28 spin-polarized electrons on Haldane's sphere at 2l = 36 with Coulomb repulsion in graphene's n = 1 level

N = 28 spin-polarized electrons share the 37 orbitals of one Landau level on a sphere, a finite shell with l = 18. That is one flux quantum above the value 2l = (5/4) N of the conjugate Laughlin ν = 4/5 state. With n_m the number of pairs of angular momentum 2l − m (m odd), and Haldane's pseudopotentials V_m as coefficients,
H = 0.52 n₁ + 0.3149 n₃ + 0.2445 n₅ + 0.2091 n₇ + 0.1871 n₉ + 0.1719 n₁₁ + 0.1607 n₁₃ + 0.1521 n₁₅ + 0.1454 n₁₇ + 0.14 n₁₉ + 0.1357 n₂₁ + 0.1323 n₂₃ + 0.1295 n₂₅ + 0.1273 n₂₇ + 0.1255 n₂₉ + 0.1243 n₃₁ + 0.1234 n₃₃ + 0.123 n₃₅.
These are the rounded values for 1/r (in units of e²/εℓ) in graphene's n = 1 level (equal parts of n = 0 and n = 1), with r the chord in magnetic lengths ℓ and radius √(35/2). There is no neutralizing background. Bound the ground-state energy E.

Bounds are rounded outwards (lower ones down, upper ones up), and the certificate's constant down. Gaps come from the printed numbers, and the shares of the excess are rounded to sum to 100%.

The 18 numbers n_m ≥ 0 sum to 378. Spread evenly over the pair states they give 83.511, the mean energy of all 1.2×10⁸ states. The occupations 1110001111111111111100000111111111110 of the L_z orbitals give E ≤ 82.516. An unrestricted determinant (0.4 s) gives E ≤ 82.229. Gaps to the best upper bound are given as shares of the 1.282 gained below that mean.

Minimizing ⟨H⟩ over mean n_m, under conditions that every state obeys, bounds E from below. The rank-k density multipole has the square G_k = 28 + 2 Σ R_k(m) n_m ≥ 0, where the 6j symbol in R_k(m) = 37(−1)^m{18 18 36−m; 18 18 k} makes it a polynomial in x = (36 − m)(37 − m)/684 − 1: R₁ = x, R₂ = (684 x² + x − 228)/455. The nine holes form h_m = n_m − (19/37) w_m ≥ 0 pairs in a channel of w_m states, so n₁ ≥ 1349/37, n₃ ≥ 1273/37, n₅ ≥ 1197/37 and so on.
With G₁ alone, the minimum 65.447 has n₉ ≈ 30.91 and n₁₁ ≈ 347.09, where R₁ ≈ 0.105, −0.050 and G₁ = 0. Dually, with rounded multipliers, every V_m ≥ 0.1767 + 0.0981 R₁, and Σ R_k n_m ≥ −14, so E ≥ 378·0.1767 − 14·0.0981 ≥ 65.419.
With G₁ and G₂ alone, the minimum 71.482 has n₅ ≈ 15.75, n₇ ≈ 268.00 and n₃₅ ≈ 94.25, where R₂ ≈ −0.195, −0.389, 0.991 and G₁ = G₂ = 0. Dually, again with rounded multipliers, every V_m ≥ 0.1962 + 0.1332 R₁ + 0.0600 R₂, so E ≥ 378·0.1962 − 14·0.1932 ≥ 71.458.
With G₁, …, G₃ alone, the minimum 76.359 has n₃ ≈ 51.74, n₅ ≈ 141.38, n₁₉ ≈ 95.52 and n₂₁ ≈ 89.36, where R₃ ≈ −0.302, −0.450, 0.409, 0.293 and G₁ = G₂ = G₃ = 0.
With G₁, …, G₄ alone, the minimum 78.325 has n₃ ≈ 118.92, n₅ ≈ 29.73, n₁₅ ≈ 177.30, n₁₇ ≈ 10.67 and n₃₅ ≈ 41.37, where R₄ ≈ −0.435, −0.218, 0.035, −0.191, 0.971 and G₁ = G₂ = G₃ = G₄ = 0.
Each row gives the bound, and the multipole that its minimum violates most, both from unrounded n_m.
conditions | E ≥ | gap | worst multipole | time
G_k, k ≤ 1 | 65.447 | 1309% | G₂ = −347 | <1 ms
G_k, k ≤ 2 | 71.482 | 838% | G₃ = −366 | 1 ms
G_k, k ≤ 3 | 76.359 | 458% | G₄ = −225 | 2 ms
G_k, k ≤ 4 | 78.325 | 305% | G₅ = −233 | 3 ms
G_k, k ≤ 5 | 80.339 | 147% | G₆ = −141 | 4 ms
G_k, k ≤ 6 | 80.979 | 98% | G₁₅ = −85 | 5 ms
G_k, k ≤ 8 | 81.125 | 86% | G₁₁ = −92 | 7 ms
G_k, k ≤ 10 | 81.127 | 86% | G₁₁ = −94 | 8 ms
G_k, k ≤ 12 | 81.163 | 83% | G₁₃ = −103 | 10 ms
G_k, k ≤ 16 | 81.228 | 78% | G₁₇ = −51 | 20 ms
G_k, k ≤ 20 | 81.312 | 72% | G₂₄ = −20 | 50 ms
G_k, k ≤ 28 | 81.314 | 71% | G₂₉ = −3.1 | 80 ms
G_k, k ≤ 36 | 81.316 | 71% | all ≥ 0 | 80 ms
all G_k, holes | 82.016 | 17% | all ≥ 0 | 0.2 s
Onsager's choice, subtracting the potential's own multipole expansion, gives 81.210 (gap 79%).

A rounded certificate for the full linear program subtracts
0.06631 G₁ + 0.03221 G₂ + 0.01159 G₃ + 0.00149 G₇ + 0.00007 G₁₉ + 0.00015 G₂₀ + 0.16023 h₁ + 0.02131 h₃ + 0.00131 h₉ + 0.0013 h₁₁ + 0.00049 h₁₃ + 0.00016 h₁₉ + 0.00094 h₂₇ + 0.0027 h₂₉ + 0.00517 h₃₁ + 0.00778 h₃₃ + 0.00946 h₃₅
from H, leaving the constant 3.631576 and pair energies ≥ 0.207359. So E ≥ 378·0.207359 + 3.631576 ≥ 82.013. The best trial state's excess of 0.216 over that sits, by unrounded values, in G₂ (21%), h₃ (20%), h₁ (16%), G₁ (15%), G₃ (15%) and G₇ (5%), with the other 8% in smaller terms. The unrounded certificate, which isn't printed, proves the stronger 82.016.

For cubic O, O†O + OO† has no three-body part, so it constrains the n_m too. Its positivity for O = a†a†a† (T1: 49 blocks up to 6×6, 0.1 s) leaves the bound as it is. Adding O = a†a†a (T2: 53 blocks up to 18×18, 0.4 s) gives 82.060 (gap 13%). In all, 82.060 ≤ E ≤ 82.229, with the lower bound from the run with T2, whose own certificate isn't printed.

The mean n_m for m ≤ 19 at each optimum, and the structure factor from all the unrounded n_m (uncertified):
m | x | spread evenly | linear program | + T1, T2 | best trial
1 | 0.84 | 40.30 | 36.46 | 36.46 | 36.67
3 | 0.64 | 38.03 | 34.41 | 34.41 | 36.47
5 | 0.45 | 35.76 | 35.13 | 40.24 | 37.59
7 | 0.27 | 33.49 | 47.54 | 36.59 | 36.26
9 | 0.11 | 31.22 | 28.24 | 32.06 | 32.36
11 | −0.05 | 28.95 | 26.19 | 28.19 | 28.39
13 | −0.19 | 26.68 | 24.14 | 25.23 | 25.41
15 | −0.32 | 24.41 | 24.20 | 23.17 | 23.29
17 | −0.44 | 22.14 | 20.57 | 21.72 | 21.70
19 | −0.55 | 19.86 | 17.97 | 20.40 | 20.32
G_k/28 for k = 1, …, 12, linear program: 0, 0, 0, 0.07, 1.06, 0.41, 0, 0.15, 0.16, 0.72, 0.54, 0.06.
+ T1, T2: 0.00, 0.01, 0.04, 0.17, 0.74, 0.41, 0.25, 0.22, 0.23, 0.30, 0.37, 0.41.
Best trial: 0.02, 0.05, 0.10, 0.16, 0.65, 0.34, 0.25, 0.31, 0.30, 0.34, 0.32, 0.31.

Adding ⟨H⟩ ≤ 82.229 and extremizing each quantity proves that every ground state has 36.45 ≤ ⟨n₁⟩ ≤ 37.47, 34.40 ≤ ⟨n₃⟩ ≤ 39.88, 0.76 ≤ ⟨G₅⟩ ≤ 25.35 and G₁ ≤ 2.28. As L(L + 1) = 342 G₁, its angular momentum is L ≤ 27, out of a possible 126.